The one-dimensional soft-Coulomb model of [Li–He]⁺

Four electrons on a continuous line repel by w(r) = 1/√(r² + 1), in atomic units. Fixed nuclei of charges 3 and 2 at x = −2.5 and 2.5 attract each with v(x) = −3/√((x + 2.5)² + 1) − 2/√((x − 2.5)² + 1). E is the lowest singlet, and E′ the second singlet. Nuclear repulsion is not included.

Bounds, including those on v and orbital energies, are rounded outwards (lower ones down, upper ones up). Gaps come from the printed numbers.

Cutting the line at ±15 with Neumann conditions can only lower E, and v ≥ −0.354 outside. With one, two, three or four electrons out there, their repulsion dropped and the rest bounded as below, the energy is at least −6.379 − 0.354 = −6.733, −4.714 − 2 × 0.354 = −5.422, −2.740 − 3 × 0.354 = −3.802 or −4 × 0.354 = −1.416. So a lower bound for |x| < 15 holds on the whole line, up to −6.733.

At the nuclei, v(−2.5) = −3 − 2/√26 = −3.392 and v(2.5) = −3/√26 − 2 = −2.588. Inside the cuts, orbitals 1 to 6 have energies of at least −2.740, −2.110, −1.811, −1.436, −1.138, −0.886. Dropping w gives E ≥ −2 × 2.740 − 2 × 2.110 = −9.700.

A preliminary trial state gives E ≤ −7.32. Bazley's inequality w ≥ P[P(w + c)⁻¹P]⁻¹P − c holds for any projection P and shift c > 0. If P keeps the orbital products with energy under the cutoff −7.32 + 6c, all others stay at or above −7.32, and a finite matrix gives the bound. Projected singly, the pairs in the orbitals (1,1,2,2), even or odd under exchange, would trade means for harmonic means:
pair | number | ⟨w⟩ | 1/⟨1/(w + 0.02)⟩ − 0.02
(1,1) even | 1 | 0.789 | 0.735
(1,2) odd | 3 | 0.237 − 0.004 ≈ 0.233 | 0.216
(1,2) even | 1 | 0.237 + 0.004 ≈ 0.241 | 0.217
(2,2) even | 1 | 0.716 | 0.618
First order is about −9.700 + 0.789 + 3 × 0.233 + 0.241 + 0.716 ≈ −7.255. The cutoff −7.2 keeps 71 singlets and gives −7.347. The best trial state's main configurations in the first eight orbitals have these uncertified weights.
orbitals | energy | in that matrix's lowest state | in the best trial state
(1,1,2,2) | −2 × 2.740 − 2 × 2.110 = −9.700 | 0.9288 | 0.9247
(1,1,2,3) | −2 × 2.740 − 2.110 − 1.811 = −9.401 | 0.0167 | 0.0154
(1,1,2,4) | −2 × 2.740 − 2.110 − 1.436 = −9.026 | 0.0156 | 0.0146
(1,1,2,5) | −2 × 2.740 − 2.110 − 1.138 = −8.728 | 0.0097 | 0.0098
(1,2,2,3) | −2.740 − 2 × 2.110 − 1.811 = −8.771 | 0.0084 | 0.0078
(1,1,2,6) | −2 × 2.740 − 2.110 − 0.886 = −8.476 | 0.0065 | 0.0074
(1,2,2,4) | −2.740 − 2 × 2.110 − 1.436 = −8.396 | 0.0038 | 0.0045
all others | – | 0.0105 | 0.0158

Rayleigh–Ritz with walls at ±15 gives upper bounds, and gaps are relative to w's effect, 2.38.
c | cutoff | Neumann states | lower | upper | gap | time
0.02 | −7.2 | 71 | −7.347 | −7.320 | 1.1% | 60 ms
0.15 | −6.42 | 200 | −7.335 | −7.323 | 0.50% | 0.11 s
0.3 | −5.52 | 538 | −7.3297 | −7.3245 | 0.22% | 0.26 s
So −7.3297 ≤ E ≤ −7.3245. Removing electrons in turn (the least spin is lowest, by Lieb–Mattis) leaves [Li–He]²⁺ in [−6.3769, −6.3753], costing 0.9476 to 0.9544, then [Li–He]³⁺ in [−4.71372, −4.71369], costing 1.66158 to 1.66321, then [Li–He]⁴⁺ in [−2.73927, −2.73926], costing 1.97442 to 1.97446.

The same method encloses the other state.
state | bound without w (inside the cuts) | main orbitals and weight | lower | upper | minus E
second singlet | −9.401 | (1,1,2,3), 76% | −6.8902 | −6.8852 | [0.4343, 0.4445]

Moving the two nuclei gives:
distance | nuclear repulsion | that plus E | E′ − E
4 | 6w(4) = 1.4552 | [−6.1574, −6.1526] | [0.4734, 0.4860]
4.5 | 6w(4.5) = 1.3016 | [−6.1558, −6.1509] | [0.4498, 0.4628]
5 | 6w(5) = 1.176697 | [−6.1531, −6.1478] | [0.4343, 0.4445]
5.5 | 6w(5.5) = 1.0733 | [−6.1502, −6.1449] | [0.4193, 0.4328]
6.5 | 6w(6.5) = 0.9123 | [−6.1461, −6.1405] | [0.4079, 0.4221]